Intermediate Hamiltonians for a harmonic trap with a Gaussian dimple

In the continuum in three dimensions, H = −½∇² + V(r) (ħ = 1, unit mass), with V(r) = r²/2 − 20e^(−8r²). Bound the lowest level E with ℓ = 0 and with ℓ = 1, by splitting off a solvable harmonic Hamiltonian H₀ and projecting the rest on N functions. Errors, in brackets, are relative to the kinetic energy.

Bounds are rounded outwards (lower ones down, upper ones up). Errors come from the printed numbers.

Write H = H₀ + W with W > 0. By Cauchy–Schwarz, W ≥ Σ|i⟩(B⁻¹)ᵢⱼ⟨j| for any N functions, where Bᵢⱼ = ⟨i|1/W|j⟩. Bazley takes H₀'s lowest eigenstates, so the levels are bounded below by those of an N×N matrix, but capped at the first level of H₀ that is left out. Ritz's upper bound uses ⟨i|W|j⟩ in place of B⁻¹. Integrals and eigenvalues are enclosed in interval arithmetic, and errors are measured from the middle of a validated node count's interval. The tables give that matrix's lowest eigenvalue, the cap, and the resulting bounds.

For ℓ = 0, −1.469 < E < −1.468, with a kinetic energy near 4.67, and the next level is between 2.373 and 2.374, with a kinetic energy near 1.75. The base potential 0.5r² − 20.25 leaves W = 20.25 − 20e^(−8r²). H₀'s levels begin −75/4, −67/4 and −59/4, and its first two reduced radial functions are r e^(−r²/2) and (1 − 2r²/3)r e^(−r²/2). In the first, ⟨1/W⟩ ≈ 0.0537868, whose inverse 18.5919 replaces ⟨W⟩ = 2107/108 ≈ 19.5093. For N = 2, with normalized functions, B ≈ [[0.0537868, 0.00505132], [0.00505132, 0.0552142]] and B⁻¹ ≈ [[18.7530, −1.71564], [−1.71564, 18.2682]].
N | matrix's lowest | cap | lower | Ritz | lower, next level
1 | −0.158 | −67/4 | −16.8 (328%) | 0.76 (48%) | −16.8 (1100%)
2 | −1.115 | −59/4 | −14.8 (285%) | 0.46 (41%) | −14.8 (981%)
3 | −1.875 | −51/4 | −12.8 (243%) | 0.20 (36%) | −12.8 (867%)
4 | −2.431 | −43/4 | −10.75 (199%) | −0.03 (31%) | −10.8 (753%)
6 | −3.048 | −6.75 | −6.75 (113%) | −0.42 (22%) | −6.75 (521%)
The cap sets the lower bound on E at N = 1, 2, 3, 4 and 6.

Lowering the base to 0.5r² − 23 makes W more nearly constant, but lowers the caps. In its lowest state, ⟨1/W⟩ ≈ 0.0459960, whose inverse 21.7410 replaces ⟨W⟩ = 601/27 ≈ 22.2593. For N = 2, with normalized functions, B ≈ [[0.0459960, 0.00283689], [0.00283689, 0.0466993]] and B⁻¹ ≈ [[21.8228, −1.32569], [−1.32569, 21.4941]].
N | matrix's lowest | cap | lower | Ritz | lower, next level
1 | 0.241 | −19.5 | −19.5 (386%) | 0.76 (48%) | −19.5 (1250%)
2 | −0.409 | −17.5 | −17.5 (343%) | 0.46 (41%) | −17.5 (1140%)
3 | −0.939 | −15.5 | −15.5 (300%) | 0.20 (36%) | −15.5 (1020%)
4 | −1.351 | −13.5 | −13.5 (258%) | −0.03 (31%) | −13.5 (907%)
6 | −1.869 | −9.5 | −9.50 (172%) | −0.42 (22%) | −9.5 (678%)
The cap sets the lower bound on E at N = 1, 2, 3, 4 and 6.
The lowered base gives no better lower bound on E at any N up to 6.

For ℓ = 1, 2.3611 < E < 2.3612, with a kinetic energy near 1.51, and the next level is between 4.222 and 4.223, with a kinetic energy near 2.70. With the base 0.5r² − 20.25, H₀'s levels begin −71/4, −63/4 and −55/4, and its first two reduced radial functions are r²e^(−r²/2) and (1 − 2r²/5)r²e^(−r²/2). In the first, ⟨1/W⟩ ≈ 0.04966242, whose inverse 20.1359 replaces ⟨W⟩ = 19603/972 ≈ 20.1677. For N = 2, with normalized functions, B ≈ [[0.04966242, 0.0004014928], [0.0004014928, 0.04996237]] and B⁻¹ ≈ [[20.13726, −0.1618211], [−0.1618211, 20.01636]].
N | matrix's lowest | cap | lower | Ritz | lower, next level
1 | 2.3859 | −63/4 | −15.8 (1200%) | 2.418 (3.8%) | −15.8 (742%)
2 | 2.3734 | −55/4 | −13.8 (1070%) | 2.411 (3.3%) | −13.8 (668%)
3 | 2.36357 | −47/4 | −11.8 (938%) | 2.406 (3.0%) | −11.8 (593%)
4 | 2.35530 | −9.75 | −9.8 (805%) | 2.401 (2.6%) | −9.8 (519%)
6 | 2.3431 | −5.75 | −5.75 (537%) | 2.392 (2.0%) | −5.75 (369%)
The cap sets the lower bound on E at N = 1, 2, 3, 4 and 6.

Lowering the base to 0.5r² − 23 makes W more nearly constant, but lowers the caps. In its lowest state, ⟨1/W⟩ ≈ 0.0436797, whose inverse 22.8939 replaces ⟨W⟩ = 5569/243 ≈ 22.9177. For N = 2, with normalized functions, B ≈ [[0.0436797, 0.000287645], [0.000287645, 0.0438915]] and B⁻¹ ≈ [[22.8949, −0.150043], [−0.150043, 22.7844]].
N | matrix's lowest | cap | lower | Ritz | lower, next level
1 | 2.3939 | −18.5 | −18.5 (1380%) | 2.418 (3.8%) | −18.5 (842%)
2 | 2.3831 | −16.5 | −16.5 (1250%) | 2.411 (3.3%) | −16.5 (768%)
3 | 2.3746 | −14.5 | −14.5 (1120%) | 2.406 (3.0%) | −14.5 (693%)
4 | 2.36749 | −12.5 | −12.5 (984%) | 2.401 (2.6%) | −12.5 (619%)
6 | 2.35678 | −8.5 | −8.5 (719%) | 2.392 (2.0%) | −8.5 (471%)
The cap sets the lower bound on E at N = 1, 2, 3, 4 and 6.
The lowered base gives no better lower bound on E at any N up to 6.